A ground-state bootstrap for a spin-½ chain with XZ, ZX and X terms

Each site n ∈ ℤ has a spin ½, with Pauli matrices Xₙ, Yₙ, Zₙ, and

H = Σₙ [−XₙZₙ₊₁ − ZₙXₙ₊₁ − 0.25 Xₙ].

Without a trial state, bound ⟨XₙZₙ₊₂⟩ and the energy per site, e, in every translation-invariant ground state.

Bounds are rounded outwards (lower ones down, upper ones up). Widths and percentages come from the printed bounds.

A ground state is stationary and no local operator A can lower its energy, so ⟨[H, A]⟩ = 0 and ⟨A†[H, A]⟩ ≥ 0. Here

[H, Xₙ] = 2i(−Xₙ₋₁Yₙ − YₙXₙ₊₁),
[H, Yₙ] = 2i(−0.25Zₙ + Xₙ₋₁Xₙ − Zₙ₋₁Zₙ + XₙXₙ₊₁ − ZₙZₙ₊₁),
[H, Zₙ] = 2i(0.25Yₙ + Zₙ₋₁Yₙ + YₙZₙ₊₁).

A semidefinite program over locally translation-invariant density matrices on three spins gives only ⟨XₙZₙ₊₂⟩ ≥ −1. Each line adds one equation, or the real part of one inequality, rescaled and with its strings translated to the origin. It was picked for its gain and brevity, from up to 12 violated ones tried at that step. Its value at the previous optimum and the program's new bound follow.
- A = Y₁ − Y₂ + 2iX₁Z₂: ⟨5X₁ + 20X₁Z₂ + 4Z₁X₂ + 16X₁Z₃⟩ ≥ 0 (was −16.00), and now ⟨XₙZₙ₊₂⟩ ≥ −0.732.
- A = X₁X₂ − Y₁Y₂ + Z₁Z₂: ⟨X₁ + 2X₁Z₂ + 2Z₁X₂ + 2X₁Z₃ + 2Z₁X₃⟩ ≥ 0 (was −0.97), and now ⟨XₙZₙ₊₂⟩ ≥ −0.705.
- A = 2X₁ + iY₁X₂ − iY₁Z₂: ⟨3X₁ + Z₁ + 32X₁Z₂ + 32Z₁X₂ − 16X₁X₃ + 16X₁Z₃⟩ ≥ 16 (was 11.41), and now ⟨XₙZₙ₊₂⟩ ≥ −0.673.
- A = X₁Y₂: ⟨4X₁ − X₁Z₂ + 4X₁X₂X₃ − 4X₁Y₂Y₃ − 4X₁Z₂Z₃⟩ = 0 (was −1.39), and now ⟨XₙZₙ₊₂⟩ ≥ −0.664.

Starting afresh from ⟨XₙZₙ₊₂⟩ ≤ 1:
- A = Y₁ − Y₂ − 2iX₁Z₂: ⟨X₁ + 20X₁Z₂ + 4Z₁X₂ − 16X₁Z₃⟩ ≥ 0 (was −16.00), and now ⟨XₙZₙ₊₂⟩ ≤ 0.735.
- A = X₁X₂ + Y₁Y₂ + Z₁Z₂: ⟨X₁Z₂ + Z₁X₂ − X₁Z₃ − Z₁X₃⟩ ≥ 0 (was −0.52), and now ⟨XₙZₙ₊₂⟩ ≤ 0.694.
- A = 2X₁ + iY₁X₂ + iY₁Z₂: ⟨3X₁ − Z₁ + 32X₁Z₂ + 32Z₁X₂ − 16X₁X₃ − 16X₁Z₃⟩ ≥ 16 (was 11.39), and now ⟨XₙZₙ₊₂⟩ ≤ 0.670.
- A = Y₂ + iX₁Z₂ + iZ₁Z₂: ⟨2X₁ − 3Z₁ + 24X₁Z₂ − 8Y₁Y₂ + 16Z₁X₂ − 8Z₁Z₂ − 8X₁Z₃ − 8Z₁Z₃⟩ ≥ 8 (was 5.60), and now ⟨XₙZₙ₊₂⟩ ≤ 0.658.

Starting afresh from e ≤ 1.473:
- A = 2Y₁ − iX₁X₂ + iZ₁Z₂: ⟨3X₁ − 2Z₁ + 28X₁Z₂ − 16Y₁Y₂ + 28Z₁X₂ − 8X₁X₃ − 8Z₁Z₃⟩ ≥ 16 (was −55.88), and now e ≤ 0.007.
- A = 2X₁ + 2Z₂ + X₁Z₂: ⟨5X₁ + 4X₁X₂ + 40X₁Z₂ + 32Y₁Y₂ + 32Z₁X₂ + 16X₁X₂Z₃ + 16X₁Z₂Z₃⟩ ≥ 0 (was −52.09), and now e ≤ 0.001.
- A = 2X₁Z₂ + 2Y₁Y₂ + Z₁X₂: ⟨13X₁ + 12Z₁ + 64X₁Z₂ + 40Z₁X₂ + 48X₁X₃ + 48Z₁Z₃⟩ ≥ 0 (was −79.58), and now e ≤ −0.092.

The state may be averaged over complex conjugation and over the Pauli strings that commute with H, which settles many equations. With the remaining ones that fit the window (for single strings A within it), and the inequalities of all A on k adjacent spins, the bounds are as follows. Widths are those of e, relative to the estimate |e| ≈ 1.39824 from the trial state below.

spins | k | equations | ⟨XₙZₙ₊₂⟩ | e | width / |e| | time
3 | 2 | 7 | −0.545 to 0.580 | −1.469 to −0.704 | 55% | 0.07 s
4 | 3 | 22 | −0.283 to 0.362 | −1.465 to −0.999 | 33% | 0.5 s
5 | 3 | 94 | −0.160 to 0.316 | −1.4120 to −1.071 | 24% | 1 s
6 | 3 | 376 | −0.115 to 0.269 | −1.412 to −1.090 | 23% | 37 s

A matrix-product state of bond dimension 32 has ⟨XₙZₙ₊₂⟩ = 0.2199 and proves e ≤ −1.39824. On five spins:

conditions | ⟨XₙZₙ₊₂⟩
equations only | −0.574 to 0.574
equations, k = 1 | −0.568 to 0.565
equations, k = 2 | −0.330 to 0.360
equations, k = 3 | −0.160 to 0.316
e ≤ −1.39824 only | −0.029 to 0.302
equations, k = 3, e ≤ −1.39824 | 0.114 to 0.236

The interval from commutators, of width 0.476, is 1.4 times wider than the one from the trial energy, of width 0.331. On five spins positivity alone gives e ≥ −1.4146, and commutators raise that to −1.4120, closing about 16% of its gap to −1.39824. Without a trial state, the best bounds are −0.115 ≤ ⟨XₙZₙ₊₂⟩ ≤ 0.269 and −1.412 ≤ e ≤ −1.090. They come from the first table's row for six spins. The programs' certificates are not printed.